Grand potential of free fermions on the simple cubic lattice with second neighbours at T = 1

The infinite simple cubic lattice with second neighbours has a site at each integer (r₁,r₂,r₃). Bonds join sites that differ by (1,0,0), (0,1,0), (0,0,1), (1,−1,0), (1,1,0), (1,0,−1), (1,0,1), (0,1,−1) or (0,1,1). Spinless fermions hop with the one-particle matrix h, whose elements are −1 on every bond, with site energies 2 measured from the chemical potential. With Boltzmann's constant 1, bound W = 1 − T ln 2 − Ω, where Ω is the grand potential per site.

Bounds are rounded outwards (lower ones down, upper ones up), and the gaps between them come from the printed numbers.

Over h's eigenvalues ε, Ω = ⟨ε⟩/2 − T⟨ln 2cosh(ε/2T)⟩. So W is the mean of g(x) = ln cosh((1/2)√x) over the spectrum of x = h². As a sum of T ln(1 + x/ν²) over Matsubara frequencies ν, g has derivatives of alternating sign. The largest absolute row sum of h is 20, so x ≤ 400.

Summing the squares in a row of hᵏ gives the diagonal of h²ᵏ.
h²: 2² + 18×1² = 22; h⁴: 22² + 8×6² + 6×5² + 6×4² + 60×2² + 12×1² = 1270; h⁶: 6×75² + 12×69² + 24×30² + 8×24² + 24×21² + 6×18² + 24×15² + 6×13² + 36×12² + 32×6² + 4² + 72×3² + 12×1² = 143044.

For k = 0, 1, …, the moments mₖ = ⟨xᵏ⟩ begin 1, 22, 1270, 143044, 22669462, 4150471492, 815096821444. The means of (400 − x)xᵏ begin 378, 7530, 364956, 34548138, 4917313308, 845091775356.

A Gauss, Radau or Lobatto rule replaces the spectrum by a few weighted nodes with the same moments up to order K, fixing none, one or both ends of x's range as nodes. The others are the roots of a polynomial that is orthogonal under the weight which vanishes at those ends. The rule integrates a Hermite interpolant of g, whose remainder has one sign, so rules with a node at 0 give lower bounds and the others upper bounds.
K = 1: Lobatto gives (189/200) g(0) + (11/200) g(400), so W ≥ 0.511.
   Gauss gives g(22), so W ≤ 1.662.
K = 2: Radau gives (393/635) g(0) + (242/635) g(635/11), so W ≥ 1.183.
   Radau gives 0.99453 g(1255/63) + 0.005471 g(400) ≈ 1.5415 + 0.0509, so W ≤ 1.593.
K = 3: Lobatto gives 0.5566 g(0) + 0.44196 g(48.467) + 0.001449 g(400) ≈ 0 + 1.232 + 0.013, so W ≥ 1.245.
   Gauss, from the roots of 131x² − 19184x + 255678, gives 0.938599 g(14.8293) + 0.0614010 g(131.613) ≈ 1.17638 + 0.30965, so W ≤ 1.487.
K = 4: Radau, from the roots of 127839x² − 26421857x + 694052567, gives 0.3964 g(0) + 0.58041 g(30.883) + 0.02318 g(175.8) ≈ 0 + 1.2127 + 0.1376, so W ≥ 1.350.
   Radau, from the roots of x² − 126.90x + 1562.5, gives 0.9186 g(13.82) + 0.08101 g(113.1) + 0.0003667 g(400) ≈ 1.093 + 0.375 + 0.003, so W ≤ 1.471.

Gaps are relative to the last row's midpoint, W ≈ 1.40, and some odd K are skipped.
K | W ≥ | W ≤ | gap/W
5 | 1.361 | 1.433 | 5.1%
6 | 1.384 | 1.427 | 3.1%
7 | 1.387 | 1.414 | 1.9%
8 | 1.396 | 1.413 | 1.2%
10 | 1.4009 | 1.4071 | 0.44%
12 | 1.4024 | 1.4049 | 0.18%
14 | 1.40311 | 1.40406 | 0.068%
These rules and 14 exact moments took 0.2 s. The high-temperature series begins with about 2.750 − 6.615 + 49.67 − 597.4 ≈ −551.6, with growing terms. Over a range of T, K = 8 gives:
T | W ≥ | W ≤
4 | 0.613148 | 0.613150
2 | 1.00754 | 1.00817
1 | 1.396 | 1.413
1/2 | 1.650 | 1.713
1/4 | 1.782 | 1.884

Now reverse the hopping's sign on the (1,−1,0) bonds.
h²: 2² + 18×1² = 22; h⁴: 22² + 2×10² + 4×6² + 2×5² + 2×4² + 62×2² + 16×1² = 1174; h⁶: 8×69² + 68² + 4×63² + 2×57² + 2×33² + 2×27² + 2×24² + 8×21² + 16×18² + 12×15² + 2×13² + 10×12² + 20×9² + 54×6² + 80×3² + 16×1² = 87364.
The moments become 1, 22, 1174, 87364, 7833046, 788002372, …, first differing at m₂. With the same K for both models, it takes K = 6 to prove that this raises Ω, by W ≤ 1.368 against the old bound, W ≥ 1.384.